Temple's bound for HeH₇⁸⁺ as a piece of the face-centred cubic lattice

Nuclei 1–8, of charges 1, 1, 1, 1, 2, 1, 1, 1, are fixed at (0,0,1), (0,1,0), (0,1,2), (0,2,1), (1,0,0), (1,0,2), (2,0,1) and (2,1,2), in units of 2/√2. An electron in ℝ³, at distances r₁, …, r₈ from them, has H = −½Δ − 1/r₁ − 1/r₂ − 1/r₃ − 1/r₄ − 2/r₅ − 1/r₆ − 1/r₇ − 1/r₈ in atomic units. We enclose its ground energy E from a trial function's mean ⟨H⟩ and variance σ².

Bounds are rounded outwards (lower ones down, upper ones up), and gaps come from the printed numbers. Each basis's ⟨H⟩ and Eckart's numerator are rounded up, and ρ and Eckart's denominator down.

The point group is C₁, and no two sites are equivalent. The distances, which the sums use unrounded, are
site | to 1 | to 2 | to 3 | to 4 | to 5 | to 6 | to 7 | to 8 | others' charge/distance, summed | ⟨H⟩ in its 1s orbital
1 | 0 | 2 | 2 | 2.83 | 2 | 2 | 2.83 | 3.46 | 3.50 | −3.85
2 | 2 | 0 | 2.83 | 2 | 2 | 3.46 | 3.46 | 4 | 3.18 | −3.56
3 | 2 | 2.83 | 0 | 2 | 3.46 | 2 | 3.46 | 2.83 | 3.07 | −3.48
4 | 2.83 | 2 | 2 | 0 | 3.46 | 3.46 | 4 | 3.46 | 2.76 | −3.19
5 | 2 | 2 | 3.46 | 3.46 | 0 | 2.83 | 2 | 3.46 | 2.72 | −4.72
6 | 2 | 3.46 | 2 | 3.46 | 2.83 | 0 | 2 | 2 | 3.28 | −3.66
7 | 2.83 | 3.46 | 3.46 | 4 | 2 | 2 | 0 | 2 | 3.18 | −3.56
8 | 3.46 | 4 | 2.83 | 3.46 | 3.46 | 2 | 2 | 0 | 2.76 | −3.19

If ρ is at most the next level, then ⟨(H−E)(H−ρ)⟩ ≥ 0, so E ≥ ⟨H⟩ − σ²/(ρ − ⟨H⟩) once ⟨H⟩ < ρ. Birman–Schwinger with N Sturmian shells on each of the 8 sites and a bounded tail certifies these floors under the first three levels:
N | lowest | second | third | time
2 | −9.39 | −6.77 | −6.75 | 50 ms
4 | −5.92 | −4.39 | −4.06 | 0.1 s
6 | −5.11 | −4.19 | −3.82 | 0.8 s
7 | −4.990 | −4.155 | −3.795 | 2.2 s
So take ρ = −4.16.

As a first trial function u, add up
e^(−2r₁²);
e^(−2r₂²);
e^(−0.25r₅²) + 10e^(−2r₅²);
e^(−2r₇²).
With T = −½Δ and V = T − H, normalized u has ⟨T⟩ = 1.916, ⟨V⟩ = 6.450, ‖Tu‖² = 8.80, 2⟨Tu,Vu⟩ = 33.81 and ⟨V²⟩ = 51.30. So ⟨H⟩ is in [−4.534, −4.533] and σ² = ‖Hu‖² − ⟨H⟩² ≈ 8.80 − 33.81 + 51.30 − 20.55, from unrounded integrals, is at most 5.75, which gives E ≥ −4.534 − 5.75/0.373 ≥ −20.0.

Now give each site Gaussians with exponents 0.05×2.5ʲ, j = 0–31 for s, 1–10 for p, 1–6 for d and 2–4 for f; the interval integrals take 45 s. Temple uses the Ritz vector, and Lehmann's bound is Temple's maximized over the basis, which grows in j or in angular momentum, whichever gives the smaller σ². The split is the percentage of σ² within 0.08 of a site, from 0.08 to 0.8, and beyond 0.8 (uncertified).
basis | size | ⟨H⟩ | σ² ≤ | split | Temple | Lehmann | its gap/(−E)
s, j≤3 | 32 | −4.487 | 2.75 | 35/52/13 | −12.90 | −10.92 | 133%
sp, j≤3 | 104 | −4.582 | 2.31 | 38/53/9 | −10.06 | −7.45 | 59%
spd, j≤3 | 224 | −4.603 | 2.47 | 39/52/9 | −10.18 | −7.17 | 53%
spdf, j≤3 | 336 | −4.624 | 2.67 | 41/51/8 | −10.38 | −7.09 | 51%
spdf, j≤6 | 608 | −4.810 | 2.92 | 87/13/<1 | −9.31 | −6.03 | 25%
spdf, j≤10 | 736 | −4.821 | 0.649 | 99/1/<1 | −5.81 | −5.20 | 7.9%
spdf, j≤15 | 776 | −4.8211 | 0.0688 | 100/<1/<1 | −4.926 | −4.899 | 1.6%
spdf, j≤20 | 816 | −4.8211 | 0.00707 | 99/<1/1 | −4.832 | −4.832 | 0.23%
spdf, j≤25 | 856 | −4.82111 | 0.000790 | 90/4/6 | −4.8224 | −4.8223 | 0.025%
spdf, j≤31 | 904 | −4.821112 | 0.000127 | 39/21/40 | −4.82131 | −4.82129 | 0.0037%
In the last row Temple's bound is 0.000127/0.661 ≈ 0.00019 under ⟨H⟩, and beats the Sturmian floor −4.990.

Raising the top exponent from 46566 to 4.5×10⁶ divides σ² by 9.7 and lifts Temple's bound by 0.094, while the unrounded ⟨H⟩ moves by 6×10⁻⁸. A missing cusp costs variance in proportion to (charge × ψ)² at the site. The best ψ has |ψ| = 0.16 at {1}, |ψ| = 0.11 at {2}, |ψ| = 0.030 at {3}, |ψ| = 0.016 at {4}, |ψ| = 1.4 at {5}, |ψ| = 0.062 at {6}, |ψ| = 0.10 at {7} and |ψ| = 0.016 at {8}, which, counting every site, predicts shares of <1%, <1%, <1%, <1%, 99%, <1%, <1% and <1%; within 0.08 of the sites, the row spdf, j≤15 has <1%, <1%, <1%, <1%, 99%, <1%, <1% and <1%. In the row spdf, j≤6, Lehmann's vector cuts Temple's error, measured from −4.821112, 3.7-fold although only 42% of it is the wanted state; 57% is the last row's second Ritz state, at −4.10.

Leaving out some of the 904 functions moves the two unrounded bounds as follows:
left out | ⟨H⟩ rises by | Lehmann falls by
j>10 | 5.2×10⁻⁵ | 0.38
exponents up to 0.125 | 3.6×10⁻⁷ | 3.9×10⁻⁶
p | 0.0038 | 0.039
d | 0.0012 | 0.0069
f | 4.8×10⁻⁵ | 0.00061
those on {1} | 0.0021 | 0.0095
those on {2} | 0.00099 | 0.0096
those on {3} | 7.1×10⁻⁵ | 0.00049
those on {4} | 2.4×10⁻⁵ | 0.00027
those on {5} | 0.27 | 0.42
those on {6} | 0.00028 | 0.0014
those on {7} | 0.00089 | 0.0084
those on {8} | 2.2×10⁻⁵ | 0.00026

The second level's floor from N = 2, −6.77, is under E itself and can't serve as ρ. With ρ = −4.39 from N = 4, Temple's last gap would be 0.00029 in place of 0.00019. Lehmann's method with two levels under ρ = −3.8 gives E ≥ −4.82123. Its floor for the second level, with the second Ritz value, puts that level in [−4.09698, −4.09674], which is [0.72413, 0.72449] above E. By Eckart's inequality, at most (⟨H⟩ − E)/(ρ − E) ≤ 0.00012/0.661 ≤ 0.00019 of the last Ritz vector's squared norm lies outside the true state. Altogether −4.82123 ≤ E ≤ −4.821112.